An off-centre donor in a parabolic dot

The confinement has ω_x = 0.5, ω_y = 0.5 and ω_z = 0.5. In effective atomic units and without spin, H = ½p² + 0.125x² + 0.125y² + 0.125(z − 2)² − 1/r. Enclose E, the lowest level with L_z = m = 2, in the 3D continuum.

Bounds, including intermediate ones, are rounded outwards (lower ones down, upper ones up), and each ε up to which W ≥ 0 is proved is rounded down. Gaps and percentages come from the printed numbers.

Expanded, H = H₀ − 1/r with H₀ = ½p² + 0.125ρ² + 0.125z² − ½z + 0.5, where ρ² = x² + y². Its transverse frequency is 0.5. Its spectrum in the sector starts at E₀ = 3·0.5 + 0.5·0.5 = 1.75.

Dropping the harmonic terms leaves the Coulomb level n = 3, so E ≥ −1/18. The tangent 0.125ρ² ≥ 0.927 − 1.71875/ρ² turns |m| = 2 into 0.75 and n into 1.75, so dropping the well in z, E ≥ 0.7637. Giving 0.115p² to the attraction puts its level n = 3 at −(1/18)/0.23. Then H₀ − 0.115p² starts at 1.75·√0.77 ≥ 1.5356. Together, E ≥ 1.2940. From above, the trial function r² e^(−λr) with nℓ = 3d has ⟨H⟩ = 0.5λ² − (1/3)λ + 0.5 + 1.75/λ², and λ = 1.5 gives E ≤ 1.9028.

To prove E ≥ ε, show that H − ε has no negative eigenvalue. For a share t of the kinetic energy, write H − ε = [t(p² + λ²)/2 − 1/r] + W. The bracket is diagonal in the Sturmians, which are Coulomb functions with the common exponent λ and ⟨1/r⟩ = 1. Its entries are tλn − 1, with n = radial nodes + ℓ + 1, so only the first few are negative. If W ≥ 0, then W ≥ WP(PWP)⁻¹PW for any projector P (Aronszajn), and with P on a few Sturmians that leaves a finite matrix. For one function φ, with w = ⟨s, Wφ⟩ on each Sturmian s, the determinant changes sign, so that one negative eigenvalue is lifted, if ⟨φ, Wφ⟩ + Σw²/(tλn − 1) < 0. Sturmians left out of a table have w = 0.

Take t = 0.155, λ = 1.8 and ε = 1.357. Then H₀ − 0.0775p² starts at 1.75·√0.845 ≥ 1.6086. That is at least ε + tλ²/2 = 1.6081, so W ≥ 0. For the single Sturmian φ with nℓ = 3d,
  Wφ = [4.563/r − 2.477 + 0.125ρ² + 0.125z² − ½z]φ.
The table has each operator's element between s and φ at λ = 1. By scaling, w is their sum with the weights −2.477/1.8 ≈ −1.3761, 0.125/1.8³ ≈ 0.021433, 0.125/1.8³ ≈ 0.021433 and −0.5/1.8² ≈ −0.15432, plus 4.563 for s = φ.
s (nℓ) | overlap | ρ² | z² | z | w | tλn − 1 | w²/(tλn − 1)
3d | 3 | 36 | 6 | 0 | 1.335 | −0.163 | −10.93
4d | −√6/2 | −18√6 | −3√6 | 0 | 0.5829 | 0.116 | 2.929
4f | 0 | 0 | 0 | 2√6 | −0.7560 | 0.116 | 4.927
5d | 0 | 36√21/7 | 6√21/7 | 0 | 0.5893 | 0.395 | 0.8792
5f | 0 | 0 | 0 | −√3 | 0.2673 | 0.395 | 0.1809
5g | 0 | −30√7/7 | 30√7/7 | 0 | 0 | 0.395 | 0
6d | 0 | −9√14/7 | −3√14/14 | 0 | −0.1203 | 0.674 | 0.02147
6g | 0 | 3√70/7 | −3√70/7 | 0 | 0 | 0.674 | 0
The last column and ⟨φ, Wφ⟩ = 1.335 add up to −0.66 < 0. That lifts the bracket's only negative entry, so E ≥ 1.357.

Now P takes all Sturmians with n ≤ N. The upper bound is Rayleigh–Ritz's in the same shells, with its own λ, and both are checked in interval arithmetic.
N | functions | λ | t | lower | upper | gap/binding | seconds, given λ
3 | 1 | 1.7 | 0.165 | 1.360 | 1.91 | 1.6 | 0.01
4 | 3 | 2 | 0.127 | 1.381 | 1.60 | 0.63 | 0.01
5 | 6 | 2.3 | 0.1012 | 1.3910 | 1.474 | 0.24 | 0.01
7 | 15 | 2.3 | 0.09915 | 1.3986 | 1.4084 | 0.028 | 0.02
9 | 28 | 2.3 | 0.09885 | 1.39979 | 1.40064 | 0.0024 | 0.02
12 | 55 | 2.3 | 0.09881 | 1.399906 | 1.399940 | 9.7e-5 | 0.04
16 | 105 | 3 | 0.06495 | 1.39992058 | 1.39992160 | 2.9e-6 | 0.09
22 | 210 | 4 | 0.039 | 1.39992154056 | 1.39992154094 | 1.1e-9 | 0.07
The binding energy obeys 0.35007845906 ≤ E₀ − E ≤ 0.35007845944, and relative gaps use its lower end. The earlier lower bounds fall short of the best upper one by 416% (free atom), 182% (tangent), 30% (shared kinetic energy) and 12% (one-function projection). For a host like InP (mass 0.08, permittivity 12.5) the energy unit is 13.9 meV, so this level lies about 4.87 meV below E₀.

Keeping only the lowest angular momenta, at N = 12 and the same λ, with t searched afresh:
max ℓ | its weight in ψ at N = 22 (uncertified) | lower | upper
2 | 0.4804 | 1.345 | 1.81
3 | 0.3634 | 1.388 | 1.53
4 | 0.1246 | 1.3983 | 1.435
5 | 0.0268 | 1.39973 | 1.4073
6 | 0.0042 | 1.39989 | 1.4011

At N = 12 and λ = 2.3, a small t leaves more Sturmians with tλn < 1, and a large t makes W ≥ 0 fail sooner:
t | 1/(tλ) | W ≥ 0 is proved up to ε = | lower
0.01 | 43.5 | 1.7147 | none found
0.02 | 21.7 | 1.6795 | none found
0.05 | 8.70 | 1.5734 | 1.3988
0.09881 | 4.40 | 1.39994 | 1.399906
0.19 | 2.29 | 1.0724 | 1.072

The best Ritz function's moments (uncertified), with the first trial's in brackets, are ⟨1/r⟩ ≈ 0.367 (0.500), ⟨ρ²⟩ ≈ 5.55 (5.33), ⟨z²⟩ ≈ 3.92 (0.889) and ⟨z⟩ ≈ 1.71 (0).

Other levels, bounded the same way:
sector | level | lower | upper | level − E ≥ | ≤
m = 0 | 1 | 0.08229 | 0.08230 | −1.31764 | −1.31762
m = 1 | 1 | 0.83001 | 0.83002 | −0.56992 | −0.56990

The sector's lowest level of H + gz is concave in g, and its slope is the mean ⟨z⟩. So the chords between lower bounds at ±g and E ≤ 1.39992154094 enclose that mean.
g | lower at g | lower at −g | mean ≥ | ≤
0.1 | 1.55155702544 | 1.20881788424 | 1.51 | 1.92
0.01 | 1.41682572262 | 1.38262224122 | 1.690 | 1.730
0.002 | 1.40333391737 | 1.39649335890 | 1.7061 | 1.7141